Frustrating spins 3/2 on a 7-site fragment of the triangular lattice

All 7 sites have spin s = 3/2. H = Σ J Sᵢ·Sⱼ over 9 bonds:
J = 1 on 1–2, 2–3, 2–4, 3–5, 4–5, 5–7, 6–7
J = x on 3–4, 5–6
As x rises from 0, bound the first point x* at which the ground state's total spin changes.

Bounds are rounded outwards (lower ones down, upper ones up), and the intercepts and slopes of the states' lines are rounded up. Percentages come from the printed bounds.

Write H = A + xB. For x ≤ 0, Lieb–Mattis applies to the sublattices {1,3,4,7} and {2,5,6}, of spins 4×3/2 = 6 and 3×3/2 = 9/2, so S = 3/2. Let E be the lowest energy with S = 3/2, and F that of the other 10 sectors. Certified diagonalization (0.1 s) gives, at x = 0:
S | multiplets | energy ≥ | slope ⟨B⟩ ≤
1/2 | 210 | −17.857 | 4.339
3/2 | 364 | −19.400 | 4.312
5/2 | 426 | −18.687 | 3.742
7/2 | 400 | −17.296 | 3.256
9/2 | 315 | −14.998 | 3.025
The 6 sectors left out have energy ≥ −11.817.

Split B into solvable pieces:
  S₃·S₄ ≥ −(3/2)×(3/2 + 1) = −3.75
  S₅·S₆ ≥ −(3/2)×(3/2 + 1) = −3.75
So B ≥ −3.75 − 3.75 = −7.5. By Weyl, F ≥ −18.687 − 7.5x while E's state at x = 0 gives E ≤ −19.399 + 4.312x, so x* ≥ 0.712/11.812 ≥ 0.0602.

E and F are concave, so they lie above their chords and below their states' lines ⟨A⟩ + x⟨B⟩. The spin holds while one of E's lines is under F's chords, and has changed once one of F's lines is under E's chords. A coarse scan first finds the spin changed at x = 1, so start there.
x = 1: E ≥ −15.985 with line −14.185 − 1.798x, and F ≥ −16.062 (S = 5/2) with line −17.349 + 1.289x.
  −19.399 + 4.312x minus F's chord is −0.712 at 0 and 0.975 at 1, so x* ≥ 1×0.712/1.687 ≥ 0.42.
  −17.349 + 1.289x minus E's chord is 2.051 at 0 and −0.075 at 1, so x* ≤ 1×2.051/2.126 ≤ 0.97.
x = 0.7: E ≥ −16.501 with line −19.155 + 3.792x, and F ≥ −16.567 (S = 5/2) with line −18.037 + 2.103x.
  −19.155 + 3.792x minus F's chord is −0.468 at 0 and 0.0664 at 0.7, so x* ≥ 0.7×0.468/0.5344 ≥ 0.613.
  −18.037 + 2.103x minus E's chord is 1.363 at 0 and −0.0639 at 0.7, so x* ≤ 0.7×1.363/1.4269 ≤ 0.669.
x = 0.65: E ≥ −16.693 with line −19.218 + 3.885x, and F ≥ −16.675 (S = 5/2) with line −18.136 + 2.25x.
  [0, 0.65] is safe: at worst, at 0.65, −16.692 < −16.675.
  −19.218 + 3.885x minus F's chord is −0.01775 at 0.65 and 0.0685 at 0.7, so x* ≥ 0.65 + 0.05×0.01775/0.08625 ≥ 0.6602.
  −18.136 + 2.25x minus E's chord is 0.0195 at 0.65 and −0.06 at 0.7, so x* ≤ 0.65 + 0.05×0.0195/0.0795 ≤ 0.6623.

So 0.6602 ≤ x* ≤ 0.6623. The width is 0.32% of the lower end, and Weyl's bound reached 9.1% of that end. To first order in x, S = 5/2 would cross at (−18.687 + 19.4)/(4.312 − 3.742) ≈ 1.25. Classical spins start to cant near 0.500. Further diagonalization finds a ground state with S = 5/2 at x = 0.664 and 1; S = 3/2 at x = 1.5, 2, 3, 5 and 10.